Delsarte–Yudin and Cohn–Woo three-point bounds for 53 particles on the sphere S⁴ with the Gaussian core exp(−2r²)

N = 53 classical particles lie on the unit sphere in ℝ⁵, and r is the chord between two. The energy E sums exp(−2r²) over all 1378 pairs, and E₀ is its minimum.

Bounds are rounded outwards (lower ones down, upper ones up). The percentages that pairs and triples leave or close come from the printed bounds, and shares of the slack are rounded so that they add up.

With t = x·y = 1 − r²/2, a pair has f(t) = exp(4t − 4). The zonal polynomials of S⁴ are P₁ = t, P₂ = (5t² − 1)/4, P₃ = (7t³ − 3t)/4, P₄ = (21t⁴ − 14t² + 1)/8, P₅ = (33t⁵ − 30t³ + 5t)/8, P₆ = (429t⁶ − 495t⁴ + 135t² − 5)/64, P₇ = (715t⁷ − 1001t⁵ + 385t³ − 35t)/64, … By the addition theorem, each structure factor S_k = 1 + (2/53) Σ_pairs P_k(t) is a sum of squares. For h = Σ c_k P_k,
E = 1404.5 c₀ − 26.5 h(1) + Σ_pairs (f − h) + 26.5 Σ_(k≥1) c_k S_k,
so E₀ ≥ 1404.5 c₀ − 26.5 h(1) if h ≤ f and c₁, c₂, … ≥ 0.

Where should h touch f? The uniform moments are ⟨t^j⟩ = 0, 1/5, 0, 3/35, 0, 1/21, 0, … If S₁ to S_m vanished, a particle's 52 partners would have Σ t^j = 53⟨t^j⟩ − 1 = −1, 48/5, −1, 124/35, −1, 32/21, −1, … up to j = m. Rule m, the Gauss or Radau quadrature for these sums, puts w partners at each root t of a polynomial. As f's derivatives are nonnegative, its Hermite interpolant there is an h ≤ f. Each has c_k ≥ 0, and proves E₀ ≥ 26.5 Σ w f. The last column is the rule's own 1 + Σ w P_(m+1)(t), which no real configuration can make negative. All entries are calculated from the unrounded t and w.
m | polynomial | t (w) | f(t) | lower bound | S_(m+1)
1 | 52t + 1 | −0.019 (52) | 0.01696 | 23.3 | −12
2 | (t + 1)(255t − 43) | −1 (8.36), 0.169 (43.64) | 0.0003355, 0.03595 | 41.6 | −13
3 | 235t² + 20t − 43 | −0.472 (24.59), 0.387 (27.41) | 0.002768, 0.08623 | 64.44 | −4.5
4 | (t + 1)(301t² − 46t − 43) | −1 (2.3), −0.309 (28.09), 0.462 (21.61) | 0.0003355, 0.005317, 0.1163 | 70.56 | −3.8
5 | 231t³ + 70t² − 79t − 10 | −0.702 (9.54), −0.119 (25.58), 0.518 (16.88) | 0.001104, 0.01138, 0.1455 | 73.084 | −0.35
6 | (t + 1)(483t³ + 119t² − 161t − 17) | −1 (0.29), −0.667 (10.23), −0.101 (24.93), 0.522 (16.55) | 0.0003355, 0.001271, 0.01222, 0.1476 | 73.166 | 3.2
At m = 7, 63t⁴ + 420t³ + 98t² − 140t − 17 has a root outside (−1, 1). Rule 6 has S₈ = 3.3, S₉ = −1.6, S₁₀ = 0.34, S₁₁ = 1.4, S₁₂ = 1.3. Imposing S_k ≥ 0 up to k = 22 gives 73.218.

For an explicit h of degree 6, round the nodes to −1, −0.7, −0.7, −0.1, −0.1, 0.5, 0.5 (doubled where h is tangent). Calculated unrounded and shown to 6 decimals, f's divided differences are
order 0: 0.000335, 0.001114, 0.001114, 0.012277, 0.012277, 0.135335, 0.135335
order 1: 0.002594, 0.004455, 0.018606, 0.049109, 0.205097, 0.541341
order 2: 0.006202, 0.023585, 0.050839, 0.259979, 0.560408
order 3: 0.019314, 0.045424, 0.174283, 0.500715
order 4: 0.029011, 0.107383, 0.272027
order 5: 0.052248, 0.137203
order 6: 0.056637
h = 0.000335 + 0.002594(t + 1) + 0.006202(t + 1)(t + 0.7) + 0.019314(t + 1)(t + 0.7)² + 0.029011(t + 1)(t + 0.7)²(t + 0.1) + 0.052248(t + 1)(t + 0.7)²(t + 0.1)² + 0.056637(t + 1)(t + 0.7)²(t + 0.1)²(t − 0.5)
= 0.018274 + 0.072415t + 0.142315t² + 0.199313t³ + 0.226023t⁴ + 0.171185t⁵ + 0.056637t⁶
= 0.068807 + 0.198593 P₁ + 0.254993 P₂ + 0.202821 P₃ + 0.110999 P₄ + 0.041499 P₅ + 0.008449 P₆.
Here f − h = (t + 1)(t + 0.7)²(t + 0.1)²(t − 0.5)² f⁽⁷⁾(ξ)/5040 ≥ 0, h(1) = 0.88616 and E₀ ≥ 73.15.

Could real particles follow rule 6? Call its shells A, B, C, D. The polynomials ℓ_a = Σ ℓ_ak P_k that are 1 on shell a and 0 on the others are −0.0309 − 0.2091 P₁ − 0.4327 P₂ − 1.2545 P₃, 0.2817 − 0.2001 P₁ + 2.0691 P₂ + 2.551 P₃, 0.3755 − 0.7126 P₁ − 2.8917 P₂ − 1.8036 P₃, 0.3737 + 1.1219 P₁ + 1.2553 P₂ + 0.5071 P₃. Sums of their products would be uniform averages, so a pair in shell c, at t, would carry 53 Σ ℓ_ak ℓ_bk P_k(t)/n_k − ℓ_a(1)δ_bc − ℓ_b(1)δ_ac triangles with the other sides a and b, where n_k = 1, 5, 14, 30 counts harmonics. The table uses the unrounded t and ℓ, and takes each triangle on one of its sides.
ab on c | Gram determinant | count
AA on A | −4 | 1.37
AB on A | −2.779 | −3.343
AC on A | −1.212 | 3.578
AD on A | −0.229 | −2.316
BB on A | −1.78 | 8.493
BC on A | −0.59 | −10.428
BD on A | −0.021 | 15.507
CC on A | −0.041 | 27.999
CD on A | −0.177 | 3.786
DD on A | −1.089 | −0.429
BB on B | −0.928 | −0.738
BC on B | 0.01 | 2.852
BD on B | 0.302 | 6.876
CC on B | 0.521 | 13.464
CD on B | 0.343 | 8.914
DD on B | −0.353 | 0.32
CC on C | 0.967 | 9.91
CD on C | 0.718 | 8.176
DD on C | 0.39 | 4.67
DD on D | 0.467 | 8.32
The count is negative for AB on A, AD on A, BC on A, DD on A and BB on B. The count is positive, although a negative determinant forbids the triangle, for AA on A, AC on A, BB on A, BD on A, CC on A, CD on A and DD on B.

For three distinct particles x, y, z let u = x·y, v = x·z, p = y·z − uv and q = (1 − u²)(1 − v²). The zonal polynomials of the azimuths about x become Q₀ = 1, Q₁ = p, Q₂ = (4p² − q)/3, Q₃ = 2p³ − pq, Q₄ = (16p⁴ − 12p²q + q²)/5, Q₅ = (16p⁵ − 16p³q + 3pq²)/3, … Averaged over triples, M_k[i, j] = 51⟨u^i v^j Q_k⟩ + ⟨u^(i+j) (1 − u²)^k⟩ is positive semidefinite, by the same addition theorem, and the Gram determinant requires q ≥ p². A semidefinite program adds this up to total degree D, and interval arithmetic verifies its bound.
D | moments | nearest shells t (w) with w > 0.06, uncertified | lower bound | seconds
12 | 101 | −0.74 (6.9), −0.41 (7.1), −0.14 (6.2), −0.04 (15.8), 0.53 (16.1) | 73.227 | 0.8
14 | 146 | …, −0.44 (3.9), −0.25 (8.4), −0.03 (16.6), 0.43 (1), 0.53 (15.1) | 73.252 | 2.2
16 | 203 | …, −0.55 (1.4), −0.38 (5.7), −0.13 (16.5), 0.09 (6.4), 0.53 (15.5) | 73.281 | 7.2
At D = 14 and 16 the partners aren't all resolved into sharp shells. Each t is a group's mean, and the rms spread about the means is 0.03 and 0.04.

The best of 1000 numerical descents has, numerically, 14 kinds of site, with t from −0.836 to 0.759. Its verified energy gives 73.281 ≤ E₀ ≤ 73.467. Random positions average 96.94, so the correlation energy (the amount that the upper bound saves) is 23.47. Pairs alone leave 1.1% of the correlation energy. Triples close 3.6% of that at D = 12, 13.7% at D = 14 and 25.3% at D = 16, leaving 0.79%.

At D = 16 the gain over pairs (uncertified) falls to 94% without M₀, 34% without M₁, 66% without M₂, 53% without M₃, 74% without M₄ and 74% without M₅. It stays above 95% without q ≥ p². These tests don't cover the other constraints. S₁ to S₁₀ are 0, 0, 0, 0, 0, 0.24, 3.3, 1.8, 0.070, 0.47 in the relaxed optimum (where 0 means under 10⁻⁴) and 1.1×10⁻⁷, 0.00060, 0.0028, 0.0057, 0.0046, 0.55, 3.1, 1.4, 0.24, 0.84 in the trial. On the trial, the certificate's slack comes from penalized triangles (29%), M₅ (21%), M₂ (15%), M₄ (12%), M₃ (11%), M₁ (7%) and smaller terms (5%).